Casimir inequalities for a spin-(1, 1, ½) Heisenberg strip with three sites, one square and five hexagons per cell

Each cell n ∈ ℤ has spins aₙ, bₙ and cₙ of lengths 1, 1 and ½ (ħ = 1), and

H = Σₙ [aₙ·bₙ + aₙ·aₙ₊₁ + bₙ·bₙ₊₁ + bₙ·cₙ₊₁ + cₙ·aₙ₊₂].

Bound the ground-state energy per cell, e, in exact rationals by adding angular momenta.

Bounds and percentage ranges are rounded outwards (lower ends down, upper ends up). The gap and percentages come from the printed bounds.

Averaged over n, let x = ⟨aₙ·bₙ⟩, y = ⟨aₙ·aₙ₊₁ + bₙ·bₙ₊₁⟩/2 and z = ⟨bₙ·cₙ₊₁ + cₙ·aₙ₊₂⟩/2, so that e = x + 2y + 2z. A block here is two groups of spins, with one coupling inside each and one between them. The pairs in a group of total length A add up to [A(A + 1) − Σs(s + 1)]/2, and groups of lengths A ≥ B have a scalar product in [−B(A + 1), AB]. A block's lowest level, averaged over its images under the lattice's symmetries, is a linear inequality on the means, and a linear program combines these.

Single bonds give x ≥ −2, y ≥ −2 and z ≥ −1, so e ≥ −2 − 4 − 2 = −8.

Blocks of three spins:
- a₁·(b₁ + a₂) ≥ −1×(2 + 1), so x + y ≥ −3 (the last optimum had −4).
- a₂·(a₁ + a₃) ≥ −1×(2 + 1), so y ≥ −3/2 (was −2).
- c₂·(b₁ + a₄) ≥ −½×(2 + 1), so z ≥ −3/4 (was −1).
Then e = (x + y) + y + 2z ≥ −3 − 3/2 − 3/2 = −6. An optimal point is x = −3/2, y = −3/2, z = −3/4.

Blocks of four spins:
- a₂·(a₁ + b₂ + a₃) ≥ −1×(3 + 1), so x + 2y ≥ −4 (was −9/2).
Then e = (x + 2y) + 2z ≥ −4 − 3/2 = −11/2 = −5.5. An optimal point is x = −3/2, y = −5/4, z = −3/4.

Blocks of five spins:
- b₂·(b₁ + a₂ + b₃ + c₃) ≥ −1×(7/2 + 1), so x + 2y + z ≥ −9/2 (was −19/4).
Then e = (x + 2y + z) + z ≥ −9/2 − 3/4 = −21/4 = −5.25. An optimal point is x = −1, y = −11/8, z = −3/4. Such blocks of six gain nothing in x, y and z alone.

All two-group blocks of up to six among nine consecutive spins (ordered a₁, b₁, c₁, a₂, …), with 16 unknowns, stay at −21/4.

From above, take products of blocks in which two groups at full length are coupled to their least total spin. The projection theorem gives the moments, and a bond between blocks has their product. Periods of 1, 2 and 3 cells were searched.
- Single spins, repeated every two cells: point a₁, b₂, c₂ up and b₁, c₁, a₂ down. Then x = −1, y = −1 and z = −1/2, so e ≤ −4.
- Pairs: nothing lower was found.
- Up to five spins: nothing lower was found.

Numerically, weighted clusters of 9 spins certify e ≥ −5.128 (0.2 s for the best cluster tried), and a matrix-product state of bond dimension 32 certifies e ≤ −4.839 (2 s). The gap between the rational bounds −21/4 and −4 is 1.25, about 26% of |e| ≈ 4.839. By the numerical bounds, the rational lower bound's own error is 9 to 33% of that gap.

The matrix-product state has x = −1.206, y = −1.173 and z = −0.643 (uncertified). Its excess over −21/4, which includes its own error, is the sum of each inequality's slack times its multiplier:

inequality | slack | multiplier | product
x + 2y + z ≥ −9/2 | 0.305 | 1 | 0.305
z ≥ −3/4 | 0.107 | 1 | 0.107

These products, from the rounded means, add up to 0.412.

With coupling J on the z bonds, e = x + 2y + 2Jz. The inequalities above give:

J | optimal x, y, z | e ≥
0 to 1/2 | −1, −3/2, −1/2 | −4 − J
1/2 to 4 | −1, −11/8, −3/4 | −15/4 − (3/2)J